Moment hierarchy for the spin-1/2 XXZ model on the diamond-decorated honeycomb lattice, J = (1, 1), Δ = −0.25

Spins 1/2 with Pauli matrices X, Y, Z sit on the infinite honeycomb lattice with every bond replaced by a bonded pair of sites, each joined to both its ends. Its 2D cell has eight sites (A1, A2, B1 to B6), and B3(−1,0) is B3 shifted by (−1,0) cells. Each cell's 15 bonds form two symmetry classes:
class 1, J₁ = 1: A1–B1, A1–B2, A1–B3(−1,0), A1–B4(−1,0), A1–B5, A1–B6, A2–B1, A2–B2, A2–B3, A2–B4, A2–B5(0,1), A2–B6(0,1) (making a connected net)
class 2, J₂ = 1: B1–B2, B3–B4, B5–B6 (making dimers)
H = Σ J (XᵢXⱼ + YᵢYⱼ + Δ ZᵢZⱼ) counts each bond once, with Δ = −0.25. Bound the ground-state energy per site, e.

Bounds and proved ranges are rounded outwards (lower ends down, upper ends up). Gaps and percentages come from the printed numbers.

Let t₁, t₂ be the means of ⟨XX + YY⟩ over each class and z₁, z₂ those of ⟨ZZ⟩ over each class. Then e = 1.5 t₁ + 0.375 t₂ − 0.375 z₁ − 0.09375 z₂. Averaged over spin rotations about z, a bond has ⟨XX⟩ = ⟨YY⟩ = t/2. Squares give a first bound. Products are symmetrized, so that anticommuting strings cancel, and a string outside H is bounded by ±1.
Call A1 site 0 and B1, B2, B5, B6, B3(−1,0), B4(−1,0) sites 1 to 6, with T₁ = X₀X₁+X₀X₂+X₀X₃+X₀X₄+X₀X₅+X₀X₆+Y₀Y₁+Y₀Y₂+Y₀Y₃+Y₀Y₄+Y₀Y₅+Y₀Y₆ and T₂ = Z₀Z₁+Z₀Z₂+Z₀Z₃+Z₀Z₄+Z₀Z₅+Z₀Z₆. For V = 8.65 + T₁ + 0.36 T₂,
  0 ≤ V² = 74.8225 + 17.3 T₁ + 6.228 T₂ + T₁² + 0.72 T₁T₂ + 0.1296 T₂².
On average T₁ = 6t₁, T₂ = 6z₁, T₁² ≤ 60 + 6t₂ − 12z₁, T₁T₂ = −6t₁ and T₂² ≤ 30 + 6z₂, so 99.48 t₁ + 6t₂ + 25.368 z₁ + 0.7776 z₂ ≥ −138.7105.
Call B1 site 0 and A1, A2, B2 sites 1 to 3, with T₁ = X₀X₁+X₀X₂+Y₀Y₁+Y₀Y₂, T₂ = X₀X₃+Y₀Y₃, T₃ = Z₀Z₁+Z₀Z₂ and T₄ = Z₀Z₃. For V = 2.2 + 0.94 T₁ + T₂ − 0.19 T₃ + 0.2 T₄,
  0 ≤ V² = 4.84 + 4.136 T₁ + 4.4 T₂ − 0.836 T₃ + 0.88 T₄ + 0.8836 T₁² + 1.88 T₁T₂ − 0.3572 T₁T₃ + 0.376 T₁T₄ + T₂² − 0.38 T₂T₃ + 0.4 T₂T₄ + 0.0361 T₃² − 0.076 T₃T₄ + 0.04 T₄².
On average T₁ = 2t₁, T₂ = t₂, T₃ = 2z₁, T₄ = z₂, T₁² ≤ 8 − 4z₁, T₁T₂ = 2t₁, T₁T₃ = −2t₁, T₁T₄ = 0, T₂² = 2 − 2z₂, T₂T₃ = 0, T₂T₄ = −t₂, T₃² ≤ 4, T₃T₄ = 2z₁ and T₄² = 1, so 12.7464 t₁ + 4t₂ − 5.3584 z₁ − 1.12 z₂ ≥ −14.0932.
Multiplying by 0.003796 and 0.08806 and adding gives e ≥ −1.7676 + R, with the remainder R = −0.00008 t₁ − 0.00002 t₂ + 0.00057 z₁ + 0.00193 z₂ (rounded away from zero). Since t₁ ≤ 2, t₂ ≤ 2, z₁ ≥ −1 and z₂ ≥ −1, R ≥ −0.0027. So e ≥ −1.7703.

Any state bounds e from above. These repeat a unit along the given cell vectors, perhaps with commuting or disjoint gates on top, so that interval arithmetic can evaluate them on the infinite lattice.
optimized unit | repeated by | e ≤
eight unentangled spins | (1,0) (0,1) | −1.125 + 10⁻⁶
eight spins with 15 commuting gates exp(−iθSᶻSᶻ), one a bond, in local axes | (1,0) (0,1) | −1.2424
one 16-site cluster | (1,0) (1,−2) | −1.2382
one 16-site cluster joined by two 4-site gates | (1,0) (1,−2) | −1.2515

The matrix ⟨P†Q⟩ over any list of operators is positive semidefinite in every state. A ground state averaged over symmetries keeps its energy, so entries can be equated under translations and 24 point operations, and many vanish or coincide by spin symmetries and time reversal. Optimizing over the remaining entries, or moments, is a semidefinite program, whose dual certificate is verified in interval arithmetic. Lists are centred on A1 and B1, with 1 included, and reach is the sum of an operator's sites' distances from the centre, in bonds. For example, with A1, B1, B2, B5 as sites 0 to 3, the matrix's real part includes
P \ Q | X₀ | X₁ | X₂ | iZ₀Y₂ | iZ₀Y₃
X₀ | 1 | (1/2)t₁ | (1/2)t₁ | (1/2)t₁ | (1/2)t₁
X₁ | (1/2)t₁ | 1 | (1/2)t₂ | 0 | 0
X₂ | (1/2)t₁ | (1/2)t₂ | 1 | −z₁ | 0
iZ₀Y₂ | (1/2)t₁ | 0 | −z₁ | 1 | ⟨Y₂Y₃⟩
iZ₀Y₃ | (1/2)t₁ | 0 | 0 | ⟨Y₂Y₃⟩ | 1

rung | operators added (how many at each centre) | moments | e ≥ | relative gap to −1.2515 | uncertified t₁, t₂, z₁, z₂ | seconds
1 | X, Y, Z to reach 1 (21+12); H's own bond strings to reach 1 (18+9) | 10 | −1.4200 | 13% | −1.00, 0.12, −0.16, 0.21 | <0.1
2 | X, Y, Z to reach 5 (156+120); H's own bond strings to reach 6 (99+75) | 273 | −1.3479 | 7.7% | −1.12, 0.74, −0.22, 0.26 | 0.2
3 | other Pauli strings on bonds to reach 4 (90+102) | 354 | −1.3206 | 5.5% | −1.09, 0.70, −0.19, 0.25 | 0.4
4 | products of spins two steps apart to reach 3 (135+153) | 713 | −1.2973 | 3.7% | −1.06, 0.70, −0.16, 0.27 | 0.9
5 | three-spin products to reach 2 (405+81) | 1281 | −1.2785 | 2.2% | −1.06, 0.75, −0.15, 0.25 | 3
6 | X, Y, Z to reach 7 (273+234); H's own bond strings to reach 7 (135+123); other Pauli strings on bonds to reach 8 (270+294); products of spins two steps apart to reach 4 (351+261); three-spin products to reach 4 (648+540) | 4430 | −1.2709 | 1.6% | −1.06, 0.75, −0.14, 0.25 | 43
Three-spin products live on connected triples.

Starting from rung 5's −1.2785, each group of operators is either dropped or extended by one shell, and the extensions' gains were used to choose rung 6:
operators | e ≥ if dropped | next reach (how many) | moments | e ≥ if extended
X, Y, Z | −1.2883 | 6 (183+204) | 1560 | −1.2762
H's own bond strings | −1.2793 | 7 (135+123) | 1496 | −1.2784
other Pauli strings on bonds | −1.2798 | 5 (162+150) | 1453 | −1.2766
products of spins two steps apart | −1.2895 | 4 (351+261) | 1952 | −1.2749
three-spin products | −1.2973 | 3 (567+324) | 1445 | −1.2768
Dropping three-spin products costs most, 0.0188 or 70% of that rung's gap. Of the extensions that were run, that of products of spins two steps apart gains most, 0.0036 or 13% of that rung's gap. Adding other Pauli strings on bonds gained 0.0273 at first, but only 0.0013 of that is lost by dropping them now.

Rung 6 raises the −1.7703 worked out above to −1.2709, with a separate certificate that isn't printed. So −1.2709 ≤ e ≤ −1.2515, which is 0.1265 to 0.1459 below the unentangled state's −1.125. Diagonalizing 16 sites with periods (1,0) (1,−2) gives an uncertified −1.2807, which the lower bound rules out for the infinite lattice. Minimizing and maximizing a mean under rung 5 and e ≤ −1.2515 bounds it too.
symmetry-averaged mean | rung 6, uncertified | best trial state | proved range
t₁ | −1.056 | −1.040 | −1.104 to −0.983
t₂ | 0.751 | 0.754 | 0.517 to 0.940
z₁ | −0.145 | −0.128 | not run
z₂ | 0.247 | 0.245 | 0.057 to 0.430
XX on A1–A2 (2 steps) | 0.468 | not run | 0.364 to 0.543
XX on A1–B3 (3 steps) | −0.457 | not run | −0.514 to −0.349
XX on A1–A1(1,0) (4 steps) | 0.440 | not run | 0.233 to 0.596

At other values of Δ, rung 5 and a state with commuting gates, its repeating unit and angles chosen afresh for each row, give these bounds, beside the rung's uncertified means:
Δ | e ≥ | e ≤ | relative gap | t₁ | t₂ | z₁ | z₂ | XX on A1–A2
−0.85 | −1.5938 | −1.5937 | 0.0063% | 0.00 | 0.00 | 1.00 | 1.00 | 0.00
−0.65 | −1.2497 | −1.2476 | 0.17% | −0.99 | 0.66 | −0.07 | 0.34 | 0.50
−0.45 | −1.2576 | −1.2341 | 1.9% | −1.04 | 0.71 | −0.12 | 0.29 | 0.49
−0.05 | −1.3091 | −1.2672 | 3.3% | −1.08 | 0.79 | −0.17 | 0.21 | 0.45
0.15 | −1.3480 | −1.3043 | 3.4% | −1.08 | 0.83 | −0.19 | 0.17 | 0.43
0.55 | −1.4508 | −1.4046 | 3.3% | −1.06 | 0.82 | −0.22 | 0.06 | 0.37